A moment hierarchy for Fe₁₃ as a centred cuboctahedron

All 13 sites are Fe³⁺ (s = 5/2). H = Σ J Sᵢ·Sⱼ over 36 bonds (model values, cm⁻¹):
J = 60 on 1–13, 2–13, 3–13, 4–13, 5–13, 6–13, 7–13, 8–13, 9–13, 10–13, 11–13, 12–13
J = 20 on the path 1–2–…–12, 1–3, 1–6, 1–7, 2–8, 2–9, 3–5, 4–9, 4–10, 5–11, 6–11, 7–12, 8–12, 10–12
It has 1.3×10¹⁰ states and 48 site symmetries. Enclose its ground-state energy E₀.

Bounds are rounded outwards (lower ones down, upper ones up). Gaps and percentages come from the printed bounds.

Luttinger–Tisza. As a matrix, J + diag(μ) ⪰ 0 for μ = 40 on {1…12} and 360 on {13}. Then H + ½Σ μSᵢ² is a sum of squares, and E₀ ≥ −½Σ μ s(s+1) = −½(12×40×8.75 + 360×8.75) ≥ −3675.0. With s² instead, unentangled states have ⟨H⟩ ≥ −2625.0.

Or split H into solvable pieces and their symmetry images, and add up the minima. S(A) sums the spins on the sites A:
  20 S₁₃·S(1…12) ≥ −20×(5/2)×(30 + 1) = −1550
  10 S(1,2,3,13)² ≥ 0 [8 images]
Pairs in several pieces get their full J: 3×20 = 60 on 1–13 (and pairs equivalent by symmetry). Subtract the squares' s(s+1) terms, 320×8.75 = 2800. So E₀ ≥ −1550 − 2800 = −4350.

From above, couple spins of sizes a and b to c (a ⊗ b → c), step by step. In a coupled state Sᵢ acts as gᵢS(A) (projection theorem), with g = 1 at first. Joining A to B adds the energy K times the product S(A)·S(B), where K = Σ J gᵢgⱼ over the bonds between them:
  Align S(1,5,8,10) to 10: g = 1/4.
  Align S(2,4) to 5: g = 1/2.
  Align S(3,9) to 5: g = 1/2.
  Align S(6,12) to 5: g = 1/2.
  Align S(7,11) to 5: g = 1/2.
  S(2,4) with S(3,9), 5 ⊗ 5 → 2: product (6 − 30 − 30)/2 = −27, K = 4×20×(1/2)×(1/2) = 20, energy −540; g scales by 1/2 and 1/2.
  S(6,12) with S(7,11), 5 ⊗ 5 → 2: product (6 − 30 − 30)/2 = −27, K = 4×20×(1/2)×(1/2) = 20, energy −540; g scales by 1/2 and 1/2.
  S(2,3,4,9) with S(6,7,11,12), 2 ⊗ 2 → 4: product (20 − 6 − 6)/2 = 4, K = 0, energy 0; g scales by 1/2 and 1/2.
  S(1,5,8,10) with S(2,3,4,6,7,9,11,12), 10 ⊗ 4 → 14: product (210 − 110 − 20)/2 = 40, K = 16×20×(1/8)×(1/4) = 10, energy 400; g scales by (110 + 40)/210 = 5/7 and 2/7.
  S(1…12) with S₁₃, 14 ⊗ 5/2 → 23/2: product (143.75 − 210 − 8.75)/2 = −37.5, K = 4×60×(5/28) + 8×60×(1/28) = 60, energy −2250.
So E₀ ≤ −2×540 + 400 − 2250 = −2930, with S = 23/2.

Matrix-product states of spin 23/2 keeping 10, 30, 100 and 300 multiplets (59 s) certify E₀ ≤ −2903.1, −2948.0, −2957.3 and −2958.8. From below, minimize ⟨H⟩ over moments that obey ⟨O†O⟩ ≥ 0 for O in a growing span of operators, and two commutator conditions that any ground state meets. Quadratics are Sᵢ·Sⱼ, Sᵢ×Sⱼ and the symmetric traceless tensors SᵢᵃSⱼᵇ (also with i = j). Gaps are relative to the best trial energy, −2958.8:
  the identity and the 13 spins, which is Luttinger–Tisza with the best μ (5 moments, <0.1 s): E₀ ≥ −3675.0, gap 24%
  + quadratics on the 36 bonds (62 moments, 0.2 s): E₀ ≥ −3140.2, gap 6.1%
  + quadratics on all 78 pairs (101 moments, 0.4 s): E₀ ≥ −3022.0, gap 2.1%
  + ⟨[H, Sᵢ·Sⱼ×Sₖ]⟩ = 0 (101 moments, 0.2 s): no gain at this precision
  + ⟨[O†, [H, O]]⟩ ≥ 0 (101 moments, 0.9 s): E₀ ≥ −3020.7, gap 2.1%
  + Sᵢ(Sⱼ·Sₖ) and Sᵢ·Sⱼ×Sₖ on connected sites (1133 moments, 16 s): E₀ ≥ −2995.5, gap 1.2%
So −230.43 ≤ E₀/13 ≤ −227.60. Entanglement gains at least −2625 + 2958.8 = 333.8 cm⁻¹, and the enclosure's width, 36.7, is 11% of that.

The quadratics gain 653 in reaching −3022.0. That bound falls to −3266.3 (37% of the gain lost) without Sᵢ·Sⱼ, falls to −3650.6 (96% of the gain lost) without Sᵢ×Sⱼ and barely changes without the tensors.

Uncertified mean ⟨Sᵢ·Sⱼ⟩ in the last relaxation (trial state in brackets):
  distance 1: −1.66 (−1.48) on 24 pairs like 1–2, −3.05 (−3.12) on 12 pairs like 1–13
  distance 2: 1.83 (0.13) on 24 pairs like 1–4, 3.44 (5.08) on 12 pairs like 1–5, 0.37 (3.97) on 6 pairs like 1–10
The pieces' gap of 47% arises as the trial state's unrounded correlations give 20 S₁₃·S(1…12) ≈ −750 against −1550 and 10 S(1,2,3,13)² ≈ 74 against 0.

With ⟨H⟩ at most the trial energy, quadratics and commutators certify that in any ground state ⟨Sᵢ·Sⱼ⟩, averaged over the 24 pairs like 1–2, is in [−2.61, −0.46], out of [−8.75, 6.25]. Likewise 70.1 ≤ S(S+1) ≤ 232.1, so the total spin is between 17/2 and 29/2.